One biased qubit and two modes with transverse coupling

With Pauli matrices X, Y, Z and untruncated oscillators a and b, in units of a's quantum,
H = 0.5(X + Z) + a†a + 2b†b + 0.5X(a + a†) + 0.5X(b + b†).
Bound the ground energy E from below, by sums of squares and by constraints on the ground state's moments.

Bounds are rounded outwards (lower ones down, upper ones up). Gaps and percentages come from the printed numbers, unless stated otherwise.

H is real. A Ritz state with up to 8 quanta gives E ≤ −1.00375849, which is S ≈ 0.297 below the uncoupled level at −0.707. Dropping the squares A†A with A = 0.5X + a and 2A†A with A = 0.25X + b leaves −0.375 + 0.5(X + Z), so E ≥ −1.0822, a gap of 0.26 S.

Any other squares A†A may be dropped too, if what remains acts on the qubit alone. Letting A combine a, a†, b, b† and qubit operators of the same symmetry gives −1.0111, closing 91% of that gap. Further terms in A, the best pair first, with the runners-up in brackets:
Za and Za†: −1.0089, 93% closed (in their place, the pair with Xa would reach about −1.0100 and that with Zb −1.0103).
iYa and iYa†: −1.0051, 98% closed (in their place, the pair with Xb would reach about −1.0068 and that with Zb −1.0073).

Pruned and rounded, such a certificate is H = R + Σ Qᵢⱼvᵢ†vⱼ, with Q positive semidefinite and given by its lower triangle:
v = (X, iY, Z, a, a†, b, b†),
Q = [0.452; −0.25, 0.331; −0.125, 0.25, 0.207; 0.455, −0.073, 0.058, 0.983; 0.045, −0.073, −0.058, 0, 0.017; 0.467, −0.05, 0.039, −0.011, −0.004, 1.991; 0.033, −0.05, −0.039, 0.004, 0.011, 0, 0.009].
Expanding reproduces H's terms with oscillators, here up to adjoints:
Xa: 0.455 + 0.045 = 0.5
Xb: 0.467 + 0.033 = 0.5
a†a: 0.983 + 0.017 = 1
b†b: 1.991 + 0.009 = 2
iYa: 0.073 − 0.073 = 0
Za: 0.058 − 0.058 = 0
iYb: 0.05 − 0.05 = 0
Zb: 0.039 − 0.039 = 0
ab: 0.004 − 0.004 = 0
b†a: −0.011 + 0.011 = 0
What remains is R = −1.016, so E ≥ −1.016. This short version closes 84% of the first gap.

Allowing every A that is linear in the oscillators is the same as minimizing ⟨H⟩ over moments of degree 2 with all ⟨A†A⟩ ≥ 0, and gives −1.00394. An eigenstate also has ⟨[H, O]⟩ = 0, which that optimum violates. Of the most violated cases, these four gain most, with shares from unrounded bounds:
[H, Za] = −0.5iY − iYa − Za − i(Ya² + Ya†a + Yab + Yb†a) has the mean 0.0039. Imposed alone, it closes 2.6% of what is left.
[H, iYa] = −0.5Z + Xa − Za − iYa − Za² − Za†a − Zab − Zb†a has the mean 0.0041. Imposed alone, it closes 1.3% of what is left.
[H, Xa²] = −a − 2Xa² + iYa² has the mean −0.0033. Imposed alone, it closes under 1% of what is left.
[H, Zb] = −0.5iY − iYb − 2Zb − i(Yab + Ya†b + Yb² + Yb†b) has the mean 0.0025. Imposed alone, it closes under 1% of what is left.
A ground state has ⟨O†[H, O]⟩ ≥ 0 as well, since O cannot lower its energy. The cases that limit the fourth moments are
O = a²: ⟨Xa†²a + 2a†²a²⟩ ≤ 0.
O = ab: ⟨0.5(Xa†b†a + Xa†b†b) + 3a†b†ab⟩ ≤ 0.
O = b²: ⟨Xb†²b + 4b†²b²⟩ ≤ 0.

In the table O runs over the products whose commutator fits the degree, and ⟨Oᵢ†[H, Oⱼ]⟩ is a positive matrix.
constraints | moments | lower bound | gap/S | time
degree 2: squares | 32 | −1.00394 | 6.1e-4 | 10 ms
and [H, O] | 32 | −1.00388 | 4.1e-4 | 10 ms
and O†[H, O] | 32 | −1.00388 | 4.1e-4 | 30 ms
degree 4: squares alone | 145 | −1.00394 | 6.1e-4 | 50 ms
and O†[H, O] for O = a², ab, b² | 145 | −1.0037634 | 1.7e-5 | 50 ms
and [H, O] | 145 | −1.0037607 | 7.4e-6 | 50 ms
and O†[H, O] | 145 | −1.00375851* | 6.7e-8 | 0.1 s
*Proved, but the solver was too inaccurate to tell whether these constraints give more.
Squares of degree 4 alone gain nothing, as their quartic terms cannot cancel. The solver's residuals are bounded with the ground state's ‖aᵏψ‖ ≤ 0.5ᵏ and ‖bᵏψ‖ ≤ 0.25ᵏ, which follow from taking those powers for O. Maximizing ⟨H⟩ under the last row's constraints gives E ≤ −1.0037584 with no trial state.

With ⟨H⟩ held below the Ritz bound, the sixth row encloses these moments of the equal mixture of ground states:
moment | first row's optimum (uncertified) | proved
⟨X⟩ | −0.839 | [−0.8398, −0.8397]
⟨Z⟩ | −0.486 | [−0.4854, −0.4853]
⟨Xa⟩ | −0.413 | [−0.4128, −0.4127]
⟨Xb⟩ | −0.219 | [−0.2185, −0.2184]
⟨a²⟩ | 0.207 | [0.2063, 0.2064]
⟨a†a⟩ | 0.190 | [0.1893, 0.1894]
⟨b†b⟩ | 0.050 | [0.0503, 0.0504]